12 repelling beads joined by 15 springs

Classical beads a to l move in three dimensions. Each of the springs ab, al, bc, cd, ch, cl, de, dg, dh, ef, fg, hi, hk, ij, jk has the energy r²/2, and each of the 66 pairs of beads adds −ln r, r being their distance. Springs can cross. Enclose the lowest energy E₀.

Bounds are rounded outwards (lower ones down, upper ones up), the best c down, and energies in other dimensions up. Unless stated otherwise, gaps come from the printed bounds.

For any w > 0, −ln r ≥ m(w) − wr²/2 with m = (1 + ln w)/2, and equality at w = 1/r². Giving each pair a weight w leaves Σ m(w) plus a quadratic form in the positions, with the matrix Ω = L − L(w), where L is the springs' graph Laplacian and L(w) that of the weights. So Ω ⪰ 0 proves E₀ ≥ Σ m(w).

Equal weights. The degrees are 2, 2, 4, 4, 2, 2, 2, 4, 2, 2, 2, 2, and det(λ − L) = λ(λ − 2)⁴(λ − 3)²(λ − 4)(λ² − 6λ + 2)². Its lowest nonzero root, 0.35425, must cover the eigenvalue 12w of L(w), so w = 0.02952 (rounded down) and E₀ ≥ −83.25.

Paths. There are 15, 18, 18, 12, 3 pairs at graph distances D = 1, 2, 3, 4, 5. Try w = c/D². By Cauchy–Schwarz a pair's r² is at most D times the sum of r² along a shortest path, so it loads each spring there by c/D, shared equally among such paths. The loads, divided by c, are
cd ch dh: 1 + 4/2 + 6/3 + 4/4 + 1/5 = 6.2
bc cl de dg hi hk: 1 + 3/2 + 5/3 + 4/4 + 1/5 = 5.3667
ab al ef fg ij jk: 1 + 1/2 + 1/3 + 2/4 + 1/5 = 2.5333
Loads up to 1 keep Ω ⪰ 0, so c ≈ 0.1613. The unrounded c gives m ≈ −0.4123, −1.1054, −1.5109, −1.7986, −2.0217 and E₀ ≥ −80.93. Testing Ω directly allows c = 0.215, for −71.45.

Free weights. E is convex in the Gram matrix of the beads, so its minimum in 11 dimensions is easy to find, and its unrounded distances give the best w, here rounded down.
pairs | D | r | w | m | r in 3D
ab al ef fg ij jk | 1 | 1.428 | 0.49 | 0.1433 | 1.43
bc cl de dg hi hk | 1 | 2.290 | 0.19 | −0.3304 | 2.29
cd ch dh | 1 | 2.725 | 0.134 | −0.5050 | 2.73
ac df hj | 2 | 3.450 | 0.084 | −0.7385 | 3.45
bd bh ce cg ci ck di dk dl eh gh hl | 2 | 4.797 | 0.0434 | −1.0686 | 4.80
bl eg ik | 2 | 1.345 | 0.553 | 0.2038 | 1.34
ad ah cf cj dj fh | 3 | 5.968 | 0.028 | −1.2878 | 5.97
be bg bi bk ei ek el gi gk gl il kl | 3 | 6.587 | 0.023 | −1.3861 | 6.52–6.66
ae ag ai ak bf bj ej fi fk fl gj jl | 4 | 7.665 | 0.017 | −1.5373 | 7.67
af aj fj | 5 | 8.701 | 0.0132 | −1.6638 | 8.70
Ω has the diagonal 0.786, 0.554, 3.038, 3.038, 0.554, 0.786, 0.554, 3.038, 0.554, 0.786, 0.554, 0.554, and exact elimination finds only the positive pivots 0.786, 0.223, 0.471, 2.09, 0.324, 0.005, 0.002, 0.262, 0.02, 0.003, 0.0006. So E₀ ≥ −64.864. Weights of 14 digits (0.01 s) give −64.8064, and with the best of 150 descents in 3D,
−64.8064 ≤ E₀ ≤ −64.8050.

Relative to the spring energy, which the virial theorem fixes at 33, the gap is 56% with equal weights, 49% with paths, 20% with the best c and 0.0042% with free weights. The relaxed optimum spans 5 dimensions (numerically), with Σx² = 84.0, 84.0, 0.904, 0.904, 0.904 along its principal axes. The trial has Σx² = 84.1, 84.1, 2.71. Of the gap, from unrounded values, under 0.1% is the quadratic form Ω, and the tangents lose over 99.9%, led by the row of be (99.8%). The best energies found in 1D (−50.9888) and in 2D (−64.6974) obey the same bound.